Band bottom of a rhombohedral array of quantum dots with space group R3̄

A particle in the infinite continuum has H = −∇²/(4π²) + V. The cell is spanned by two unit vectors 120° apart and a perpendicular one of length 3, with extra translations (2/3, 1/3, 1/3) and (1/3, 2/3, 2/3). With centres in fractional coordinates, V = −1.5 in balls of radius 0.13 centred at (1/30, 7/15, 23/30), (0.1, 0.3, 0.1), (2/15, 23/30, 17/30), (0.2, 0.9, 0.1), (7/30, 11/30, 17/30) and (0.3, 0.2, 0.9); and V = 0 elsewhere. Bound its least energy E₀.

Bounds are rounded outwards (lower ones down, upper ones up), and each term in a sum's upper bound is rounded up. Percentage widths come from the printed numbers.

The balls fill f = 18×(4π/3)×0.13³/(3×√3/2) ≈ 0.06376 of the cell. So ⟨V⟩ ≈ −0.09564, its variance is σ² ≈ 0.1343, and −1.5 ≤ E₀ ≤ −0.0956. Wave vectors are listed in the reciprocal basis, so exp(2πi G·r) is periodic for integers G = (h, j, l) with j + l − h divisible by 3, and |G|² = (4/3)[h² + hj + j² + (1/12)l²]. The ground state is periodic, and every wave but the constant has kinetic energy t = |G|² ≥ 1. Temple's bound fails, since 1 − 1.5 doesn't exceed ⟨V⟩. Capping all those t at 1 lowers H to 1 + V minus the projector on the constant. So E is a lower bound if 1 + V − E is positive, with harmonic mean at least 1. At E = −0.6477 that mean is 1/(0.06376/0.1477 + 0.93624/1.6477) ≈ 1.00010.

The Fourier coefficients are V(G) = V f F S, where F = 3(sin x − x cos x)/x³ at x = 2π|G| × radius, and S is the mean of exp(−2πi G·r) over the centres. Let w sum |V(G)|² over a set of equivalent G, so that by Parseval the w total σ². Off the constant, H ≥ t − 1.5, so by the Schur complement any E below −0.5 with Σ w/(t − 1.5 − E) ≤ ⟨V⟩ − E is a lower bound. Try E = −0.5042, with F and w calculated from unrounded values:

G | count | t | x | F | S | w | w/(t − 0.9958) ≤
(0, 0, 3) | 2 | 1 | 0.82 | 0.935 | −0.309 | 0.001526656 | 0.36349
(1, 0, 1) | 6 | 13/9 | 0.98 | 0.907 | 0.103 | 0.000479 | 0.00107
(0, 1, 2) | 6 | 16/9 | 1.09 | 0.886 | 0.270 | 0.003135 | 0.00401
(1, 0, 4) | 6 | 28/9 | 1.44 | 0.807 | −0.333 | 0.00397 | 0.00188
(1, 1, 0) | 6 | 4 | 1.63 | 0.757 | −0.333 | 0.00350 | 0.00117
(0, 0, 6) | 2 | 4 | 1.63 | 0.757 | −0.809 | 0.006867 | 0.00229
(0, 1, 5) | 6 | 37/9 | 1.66 | 0.751 | −0.270 | 0.00225 | 0.00073
(2, −1, 3) | 6 | 5 | 1.83 | 0.704 | 0.476 | 0.00615 | 0.00154
(1, 1, 3) | 6 | 5 | 1.83 | 0.704 | −0.270 | 0.00198 | 0.00050

The remaining 0.10444, or 78% of σ², has t ≥ 49/9 and adds at most 0.02348. The total, 0.40016, is under ⟨V⟩ − E ≥ 0.40856, so E₀ ≥ −0.5042, which beats −0.6477.

In real space, cut out a ball of radius 0.229 around each dot, with a free (Neumann) wall, which can only lower the energy. These don't overlap, and H ≥ 0 between them. At E = −0.3031 the radial solution sin(qr)/r has q ≈ 6.874, no node, and u′/u ≈ −2.1656 at r = 0.13. The outer solution, with decay rate 3.4592 and no slope at the wall, has the lower value −2.1660 there. Joined, they make a positive u with Hu ≥ Eu, so E₀ ≥ −0.3031, which is better than −0.5042.

Now keep all waves below t = Λ, and write [g] for a function's matrix in them. Schur's bound subtracts ([V²] − [V]²)/(Λ − 1.5 − E) from [V]. Capping the kinetic energy at Λ replaces [V] by [1/(Λ + V − E)]⁻¹ − Λ + E, since a positive g is at least [1/g]⁻¹. Either way, E is a lower bound if t plus that matrix has no eigenvalue below E.

waves | Λ | Ritz (upper) | Schur | capped | width/(⟨V⟩ − E₀) | time
1 | 1 | −0.09 | −0.72 | −0.65 | 2564% | 5 ms
15 | 28/9 | −0.099 | −0.179 | −0.173 | 339% | 6 ms
53 | 52/9 | −0.105 | −0.136 | −0.133 | 128% | 10 ms
139 | 12 | −0.1151 | −0.1223 | −0.1218 | 31% | 34 ms
405 | 208/9 | −0.1173 | −0.1193 | −0.1193 | 9.2% | 0.3 s
1009 | 385/9 | −0.11748 | −0.11840 | −0.11839 | 4.2% | 3.4 s

So −0.11839 ≤ E₀ ≤ −0.11748. The table's percentages take ⟨V⟩ − E₀ as 0.02184. From 139 waves on, the width falls about as Λ^−1.6. The Ritz state has kinetic energy 0.026, and 9.6% of its weight in the balls, which fill 6.4%.

Second-order perturbation theory has Σw/t ≈ 0.00153 + 0.00033 + 0.00176 + 0.00128 + 0.00088 + 0.00172 + 0.00055 + 0.00123 + 0.00040, plus at most 0.01919. Its energy, in [−0.1246, −0.1053], isn't placed on either side of E₀ by these bounds.

At other strengths:

V scaled by | ⟨V⟩ | capped, one wave | E₀ from 405 waves
−1 | 0.0956 | 0.0388 | [0.0792, 0.0803]
0.25 | −0.0239 | −0.0362 | [−0.02519, −0.02509]
1 | −0.0956 | −0.6477 | [−0.1193, −0.1173]
4 | −0.3826 | −5.0754 | [−1.107, −1.023]